Is there a bond in the 14rφ state of BH⁵⁺?

An electron in ℝ³ has H = −½Δ − 5/r_A − 1/r_B in atomic units, with A and B fixed R apart. In ξ = (r_A+r_B)/R and η = (r_B−r_A)/R, the level that becomes 14r in the united atom, 14rφ, has axial angular momentum m = 3, no node in ξ and 10 nodes in η. With its energy E(R), does W = E + 5/R have a well, or dip under its limit at infinite R?

Bounds are rounded outwards (lower ones down, upper ones up), with the well's depth rounded down and distances after "good to" up. The percentage comes from the printed numbers.

The levels 4fφ, 5gφ, … differ only in η nodes and never cross. At large R the first 10 go to A's n = 4 to 13, so 14rφ ends at −25/392 on A, with n = 14 and parabolic numbers n₁ = 0, n₂ = 10. There W ≈ −0.06378 + 4/R − 42/R² − 7938/(5R³) (uncertified), which repels at long range through the charges 1 and 4 of the fragments.

With E = −2p²/R², 2r_Ar_B(H−E) is the sum of X = −∂(ξ²−1)∂ + 9/(ξ²−1) + p²(ξ²−1) − 6Rξ on ξ > 1 and Y = −∂(1−η²)∂ + 9/(1−η²) + p²(1−η²) − 4Rη on |η| < 1. X's lowest eigenvalue α and Y's eleventh β grow with p and cancel at the level, so 14rφ lies above a trial energy exactly when α + β > 0 there. On Laguerre and Legendre series, X and Y are diagonal plus a sum of squares. Dropping the squares beyond a cut gives exact floors under α and β, and zeroing the coefficients beyond it gives ceilings.
An uncertified scan of the curve suggests three distances, and their energies the trial value W = −0.0318, where p² = 2.5R + 0.0159R²:
R = 80, p² ≈ 301.76: α ≥ −402 and β ≥ 403, so α + β ≥ 1.
R = 90, p² ≈ 353.79: α ≤ −452.7 and β ≤ 452.4, so α + β ≤ −0.3.
R = 100, p² ≈ 409.00: α ≥ −503.4 and β ≥ 503.5, so α + β ≥ 0.1.
So W is under −0.0318 at 90 but above it at 80 and 100, and has a minimum between. Shorter cuts at N Laguerre and L Legendre terms show how many that takes:
N | L | W(80) ≥ | W(90) ≤ | W(100) ≥ | well? | time
3 | 23 | −0.03632 | −0.03148 | −0.06623 | undecided | 10 ms
3 | 26 | −0.03287 | −0.03185 | −0.04195 | undecided | 10 ms
3 | 29 | −0.03256 | −0.03190 | −0.03308 | undecided | 10 ms
4 | 29 | −0.03117 | −0.03193 | −0.03199 | undecided | 10 ms
4 | 32 | −0.03116 | −0.03193 | −0.03178 | yes | 10 ms
5 | 32 | −0.03113 | −0.03193 | −0.03176 | yes | 10 ms

Closer triples narrow it. W(90) is at least 8.7×10⁻⁷ under W(88) and 2.6×10⁻⁵ under W(92). W(89) is at least 1.8×10⁻⁷ under W(88.8) and 1.6×10⁻⁷ under W(89.2). W(89) is at least 2.3×10⁻⁹ under W(88.98) and 1.1×10⁻⁹ under W(89.02). So a minimum lies within 0.02 of 89, where W ≤ −0.031941.

Here are more enclosures along 14rφ. The kinetic energy T, and W's slope, which the virial theorem gives as −(W+T)/R from unrounded values, are uncertified.
R | E | W + 25/392 | T | slope
53 | [−0.1029, −0.1028] | [0.0552, 0.0554] | 0.0996 | −0.0017
71 | [−0.09787, −0.09786] | [0.03632, 0.03634] | 0.0678 | −0.00057
90 | [−0.08750, −0.08749] | [0.03183, 0.03185] | 0.0313 | 7.6×10⁻⁶
101 | [−0.08125, −0.08124] | [0.03203, 0.03205] | 0.0316 | 1.5×10⁻⁶
110 | [−0.07831, −0.07830] | [0.03092, 0.03094] | 0.0540 | −0.00019
140 | [−0.07387, −0.07386] | [0.02561, 0.02563] | 0.0596 | −0.00015
220 | [−0.0694, −0.0693] | [0.0171, 0.0173] | 0.0625 | −7.2×10⁻⁵

To cover the gaps between these points, note that the product RE falls as R grows, with slope −T. So a floor under E at R keeps W ≥ −0.0321 inwards as far as (RE + 5)/(−0.0321):
E(101) ≥ −0.08125 gives RW ≥ −3.20625, good to 99.9.
E(99.9) ≥ −0.08181 gives RW ≥ −3.172819, good to 98.9.
E(98.9) ≥ −0.08233 gives RW ≥ −3.142437, good to 97.9.
E(97.9) ≥ −0.08286 gives RW ≥ −3.111994, good to 96.95.
E(96.95) ≥ −0.08338 gives RW ≥ −3.083691, good to 96.07.
E(96.07) ≥ −0.08387 gives RW ≥ −3.0573909, good to 95.25.
E(95.25) ≥ −0.08434 gives RW ≥ −3.033385, good to 94.5.
E(94.5) ≥ −0.08478 gives RW ≥ −3.01171, good to 93.83.
E(93.83) ≥ −0.08517 gives RW ≥ −2.9915011, good to 93.2.
E(93.2) ≥ −0.08554 gives RW ≥ −2.972328, good to 92.6.
In all, 36 steps reach 0, the shortest 0.41 long at R = 88.4. W ≥ −0.03198 takes 84 steps (1.1 s). W ≥ −0.031947 takes 238 steps (3.2 s).

So the least W for R ≤ 101 is in [−0.031947, −0.031941], a gap of 3.0% of the depth 0.000197 that comes next. Leaving the well outwards costs at least 0.000197 hartree, as W(101) ≥ −0.031744. Its bottom is at least 0.031 above −25/392, so this well is only metastable.